Bounds on the addition energy of a hexagonal prism in the extended Hubbard model

The 12 sites have one orbital each, and the 18 bonds are 1–2–3–4–5–6, 7–8–9–10–11–12, 1–6, 1–7, 2–8, 3–9, 4–10, 5–11, 6–12 and 7–12. The Hamiltonian is H = −t Σ hᵢⱼ + U Σ nᵢ↑nᵢ↓ + V Σ (nᵢ − 1)(nⱼ − 1), where hᵢⱼ = Σσ (c†ᵢσ cⱼσ + h.c.) hops along a bond. Here t = 1, U = 8 and V = 3 on the bonds, so energies are in units of t.

E(N) is the lowest energy of this finite lattice model with N electrons and any spin. We bound Δ = E(12) + E(10) − 2E(11).

Bounds are rounded outwards (lower ones down, upper ones up, after a tiny safety margin that can shift even round values). Differences and percentages come from the printed numbers.

The one-electron levels are ±3, ±2 (twice), ±1 and 0 (four times), so 11 free electrons leave an open shell, with three in the four orbitals at 0. The interaction alone is least for occupations such as 202020020101, 202020020201 and 202020020202, with 10, 11 and 12 electrons.

energy | N = 10 | N = 11 | N = 12 | second difference
free electrons | −16.000 | −16.000 | −16.000 | 0.000
least interaction energy | −4 | −5 | −6 | 0
best determinant found (upper bounds) | −10.434 | −10.403 | −10.729 | −0.357
Lanczos vector (upper bounds) | −11.700 | −10.933 | −10.828 | −0.662

The Lanczos vectors have spins 1, 1/2 and 0. To prove Δ < 0, a lower bound on E(11) must exceed the mean of its neighbours' upper bounds, −11.264. For each N we minimize ⟨H⟩ over moments for which ⟨A†B⟩ is a positive semidefinite matrix and ⟨A†(Σnᵢ − N)⟩ = 0, averaging over the 24 permutations of the sites that preserve H, and verify the dual solution in interval arithmetic. For N = 11 every multiplet has a member with total Sᶻ = ½, so that is fixed too. Rung 0 draws A and B from 1, cᵢσ, nᵢ, nᵢ↑nᵢ↓, cᵢ↑cᵢ↓ and the spins Sᵢ, and each later rung adds a family, all together with adjoints, spin-rotated images and i ↔ j.

rung | added | most moments | seconds | E(10) ≥ | E(11) ≥ | E(12) ≥ | Δ ≥ | Δ ≤
0 | – | 73 | 0.2 | −27.001 | −24.751 | −22.001 | −27.136 | 26.974
1 | nᵢ↓cᵢ↑ on the 12 sites | 101 | 0.3 | −25.067 | −23.294 | −20.145 | −23.346 | 24.060
2 | c†c and cc on all 66 pairs (the D, Q and G conditions) | 853 | 11 | −15.392 | −14.000 | −11.712 | −5.238 | 5.472
3 | Sᶻᵢcⱼ↑ + S⁻ᵢcⱼ↓ on the 18 bonds | 953 | 11 | −15.392 | −14.000 | −11.712 | −5.238 | 5.472
4 | nᵢcⱼ↑ on the 18 bonds | 1139 | 16 | −14.857 | −13.787 | −11.667 | −4.658 | 5.046
5 | c†ⱼ↓cᵢ↑cᵢ↓ on the 18 bonds | 1402 | 18 | −14.653 | −13.596 | −11.458 | −4.245 | 4.664
6 | Sᶻᵢcₖ↑ + S⁻ᵢcₖ↓ on the 24 pairs i, k two bonds apart | 1877 | 20 | −14.486 | −13.524 | −11.433 | −4.053 | 4.520

No rung decides the sign of Δ, which the trial states put at −0.662. The last brackets on the three energies are 2.786, 2.591 and 0.605 wide, which makes that on Δ 8.573 wide, or 1295% of the trial states' |Δ|.

Rung 6 gives these bounds when it is told less about the sector. With only the mean number fixed, it admits an equal mixture of 10 and 12 electrons, so no list of operators could prove Δ < 0.

rung 6 with | E(10) ≥ | E(11) ≥ | E(12) ≥ | Δ ≥ | Δ ≤
no condition on Sᶻ | −14.486 | −13.686 | −11.433 | −4.053 | 4.844
only ⟨Σnᵢ⟩ = N | −14.522 | −13.731 | −11.433 | −4.089 | 4.934

These are some of the last rung's uncertified moments, with the symmetry-averaged trial states' in brackets.

moment | N = 10 | N = 11 | N = 12
⟨n₁⟩ | 0.833 (0.833) | 0.917 (0.917) | 1.000 (1.000)
Σ⟨nᵢ↑nᵢ↓⟩ | 2.004 (2.248) | 3.217 (3.938) | 4.906 (5.357)

Around other electron numbers, rung 6 gives:

N | E(N) ≥ | E(N) ≤ | Δ ≥ | trial Δ | Δ ≤
7 | −9.193 | −7.294 | – | – | –
8 | −12.451 | −10.264 | −2.760 | 1.917 | 6.291
9 | −14.095 | −11.317 | −4.303 | 0.670 | 6.226
10 | −14.486 | −11.700 | −4.219 | 1.150 | 6.722
11 | −13.524 | −10.933 | −4.053 | −0.662 | 4.520
12 | −11.433 | −10.828 | 2.608 | 7.790 | 9.000
13 | −5.524 | −2.933 | −4.053 | −0.662 | 4.520
14 | 1.514 | 4.300 | −4.219 | 1.150 | 6.722
15 | 9.905 | 12.683 | – | – | –